Two unequal rooms joined by two doors

The hard box 0 < x < 11, 0 < y < 7 has a thin hard wall at x = 9, open for 0 < y < 1 and 4 < y < 6. Bound the lowest levels of the continuum −∇².

Bounds, including those on the lowest level's shift, are rounded outwards (lower ones down, upper ones up). Gaps, percentages and the shift come from the printed numbers.

Without the wall, the first levels are 170π²/5929 = 0.2830 and 317π²/5929 = 0.5277. With the doors shut, the first is 130π²/3969 = 0.3232675. At energy E, the mode sin qy with q = mπ/7 has κ = √(q² − E), and with unit value at the wall and zero at both ends, its slope drops there by D = κ(coth 9κ + coth 2κ).

Weinstein's method lowers the levels by relaxing ψ = 0 on the wall to the single condition ∫gψ dy = 0. Take g = 2 on (1, 1.25), 4 on (1.25, 3.75), 12 on (3.75, 4), 7 on (6, 6.25) and 1 on (6.25, 7), so that G = ∫g sin qy dy = [2 cos(q) + 2 cos(5q/4) + 8 cos(15q/4) − 12 cos(4q) + 7 cos(6q) − 6 cos(25q/4) − cos(7q)]/q. At E = 0.318:

m | κ | D | G | G²/D ≤
1 | 0.3414374i | −4.546 | 12.537 | −34.57
2 | 0.6983 | 1.488 | 4.234 | 12.05
3 | 1.223 | 2.464 | −1.474 | 0.89
4 | 1.704 | 3.412 | −3.264 | 3.13
5 | 2.172 | 4.345 | 3.616 | 3.01
6 | 2.633 | 5.266 | −4.471 | 3.80
7 | 3.0906 | 6.181 | −1.910 | 0.60
8 | 3.546 | 7.092 | 0.978 | 0.14
9 | 3.9996 | 7.999 | 0.706 | 0.07
10 | 4.4524 | 8.905 | −1.458 | 0.24

The later terms add at most 4.61, for a total of at most −6.03. A negative total means that the constraint removes the one level below E, so λ₁ ≥ 0.318. From above, let ψ solve −∇²ψ = Eψ in each room. Across the doors it is piecewise linear, with 0 at the ends and 1 at 0.5, 6 at 4.5, 6 at 5 and 5 at 5.5. Its transform is F = [4 sin(q/2) − 2 sin(q) − 12 sin(4q) + 12 sin(9q/2) + 2 sin(5q) + 8 sin(11q/2) − 10 sin(6q)]/q². At E = 0.32:

m | κ | D | F | F²D ≤
1 | 0.344354i | −7.697 | 6.690 | −344.4
2 | 0.6969 | 1.485 | −7.366 | 80.6
3 | 1.2218 | 2.462 | 3.079 | 23.4
4 | 1.7037 | 3.411 | 3.302 | 37.2
5 | 2.1715 | 4.344 | −4.408 | 84.5
6 | 2.633 | 5.266 | 2.990 | 47.1
7 | 3.09024 | 6.181 | 0.811 | 4.1
8 | 3.5455 | 7.091 | −0.914 | 6.0
9 | 3.9994 | 7.999 | 0.667 | 3.6
10 | 4.452 | 8.904 | 0.599 | 3.2

The later terms add at most 36.5, for a total of at most −18.2. This has the sign of ∫|∇ψ|² − Eψ², so λ₁ ≤ 0.32. With several functions of each kind the sums become matrices, whose negative eigenvalues count the levels. The first row below starts afresh, with a constant g on each piece of wall and a single hat function in each door, and later rows subdivide these, most finely near the wall's tips.

functions g, ψ | λ₁ | λ₂ | λ₃ | λ₄ | λ₁'s gap/shift | time
2, 2 | 0.3170 to 0.3205 | 0.654 to 0.676 | 0.904 to 0.923 | 1.11 to 1.24 | 88% | 0.1 s
9, 7 | 0.31906 to 0.31956 | 0.6687 to 0.6714 | 0.9193 to 0.9206 | 1.202 to 1.216 | 13% | 0.2 s
18, 14 | 0.31923 to 0.31937 | 0.6697 to 0.6704 | 0.9198 to 0.9202 | 1.208 to 1.212 | 3.5% | 0.3 s
37, 31 | 0.319294 to 0.319306 | 0.6700 to 0.6701 | 0.9200 to 0.9201 | 1.209 to 1.210 | 0.30% | 0.5 s

The shift of λ₁ from the shut room is 0.003961 to 0.003974, and the table divides by the first. That is 9.8% of what removing the wall would give, with 43% of it open.